Building the Kantorovich potential of three electrons on 8 sites of a face-centred cubic lattice

A finite lattice model has three electrons, at most one per site. With coordinates in units of 1/√2, the sites are A (0,0,0), B (1,1,0), C (2,2,0), D (1,0,1), E (2,1,1), F (1,2,1), G (1,1,2), H (1,3,2). The Coulomb pair energy 120/r is rounded to w = 120, 85, 69, 60, 54, 45 at squared distances r² = 1, 2, 3, 4, 5, 7. The mean occupations are ρ = A 0.2, B 0.4, C 0.9, D 0.3, E 0.4, F 0.4, G 0.2, H 0.2. A plan is a mixture of configurations (lists of occupied sites) with these means, and V is the least mean repulsion of any plan. No quantum state with these occupations has less.

The pair energies are
    B   C   D   E   F   G   H
A 120  60 120  69  69  69  45
B     120 120 120 120  85  60
C          69 120 120  69  69
D             120  85 120  54
E                 120 120  69
F                     120 120
G                          85

Given any potential u on the sites, call a configuration's repulsion minus its sum of u its net energy. If c is the lowest of the 56 net energies, averaging gives V ≥ c + Σ u_i ρ_i. Start from the Hartree potential Σ_{j≠i} w_ij ρ_j, rounded: u = A 216, B 293, C 204, D 251, E 292, F 291, G 259, H 204. The lowest is AEF, with c = 258 − 216 − 292 − 291 = −541, so V ≥ −541 + 745.1 = 204.1.

If every lowest configuration has at most k electrons in a set S, but ρ(S) > k, raising u on S by δ gains δ(ρ(S) − k), until a fuller configuration ties. Each step scans many sets for an S with a large gain. It lists the configurations that are lowest, then one that ties with them soonest and its present net energy. A site written twice counts double, and is raised by 2δ.
1. S = C has ρ = 0.9 but gets none from AEF. BCG has 1 there, at 274 − 293 − 204 − 259 = −482, so δ = 59. Now u = (216, 293, 263, 251, 292, 291, 259, 204), c = −541, V ≥ 257.2.
2. S = CDE has ρ = 1.6 but gets 1 from AEF, BCG. CDF has 2 there, at 274 − 263 − 251 − 291 = −531, so δ = 10. Now u = (216, 293, 273, 261, 302, 291, 259, 204), c = −551, V ≥ 263.2.
3. S = CE has ρ = 1.3 but gets 1 from AEF, BCG, CDF. ACE has 2 there, at 249 − 216 − 273 − 302 = −542, so δ = 9. Now u = (216, 293, 282, 261, 311, 291, 259, 204), c = −560, V ≥ 265.9.
4. S = BCEF has ρ = 2.1 but gets 2 from ACE, AEF, BCG, CDF. BEF has 3 there, at 360 − 293 − 311 − 291 = −535, so δ = 25. Now u = (216, 318, 307, 261, 336, 316, 259, 204), c = −610, V ≥ 268.4.
5. S = CH has ρ = 1.1 but gets at most 1 from ACE, AEF, BCG, BEF, CDF. CEH has 2 there, at 258 − 307 − 336 − 204 = −589, so δ = 21. Now u = (216, 318, 328, 261, 336, 316, 259, 225), c = −631, V ≥ 270.5.
6. S = BCEF has ρ = 2.1 but gets 2 from ACE, BCG, CDF, CEH. BCE has 3 there, at 360 − 318 − 328 − 336 = −622, so δ = 9. Now u = (216, 327, 337, 261, 345, 325, 259, 225), c = −649, V ≥ 271.4.
7. S = ABCFH has ρ = 2.1 but gets 2 from ACE, BCE, BCG, CDF, CEH. BCH has 3 there, at 249 − 327 − 337 − 225 = −640, so δ = 9. Now u = (225, 336, 346, 261, 345, 334, 259, 234), c = −667, V ≥ 272.3.
8. S = ABDEFGH has ρ = 2.1 but gets 2 from ACE, BCE, BCG, BCH, CDF, CEH. BEH has 3 there, at 249 − 336 − 345 − 234 = −666, so δ = 1. Now u = (226, 337, 346, 262, 346, 335, 260, 235), c = −669, V ≥ 272.4.
9. S = ABCEFFGH has ρ = 3.1 but gets 3 from ACE, BCE, BCG, BCH, BEH, CDF, CEH. CEF has 4 there, at 360 − 346 − 346 − 335 = −667, so δ = 2. Now u = (228, 339, 348, 262, 348, 339, 262, 237), c = −675, V ≥ 272.6.

The lowest configurations can now be mixed into ρ, and such a plan attains the bound:
probability | configuration | repulsion | sum of u
0.3 | CDF | 69 + 120 + 85 = 274 | 949
0.2 | ACE | 60 + 69 + 120 = 249 | 924
0.2 | BCG | 120 + 85 + 69 = 274 | 949
0.1 | BCH | 120 + 60 + 69 = 249 | 924
0.1 | BEH | 120 + 60 + 69 = 249 | 924
0.1 | CEF | 120 + 120 + 120 = 360 | 1035
Hence V = 0.3·274 + 0.2·249 + 0.2·274 + 0.1·249 + 0.1·249 + 0.1·360 = 272.6, which is 100.03 below the mean field, Σ_{i<j} w_ij ρ_i ρ_j = 372.63. Relative to that 100.03, the gap was 68% initially, 9.4% after step 2, 2.1% after step 5, 0.30% after step 7 and 0.20% after step 8.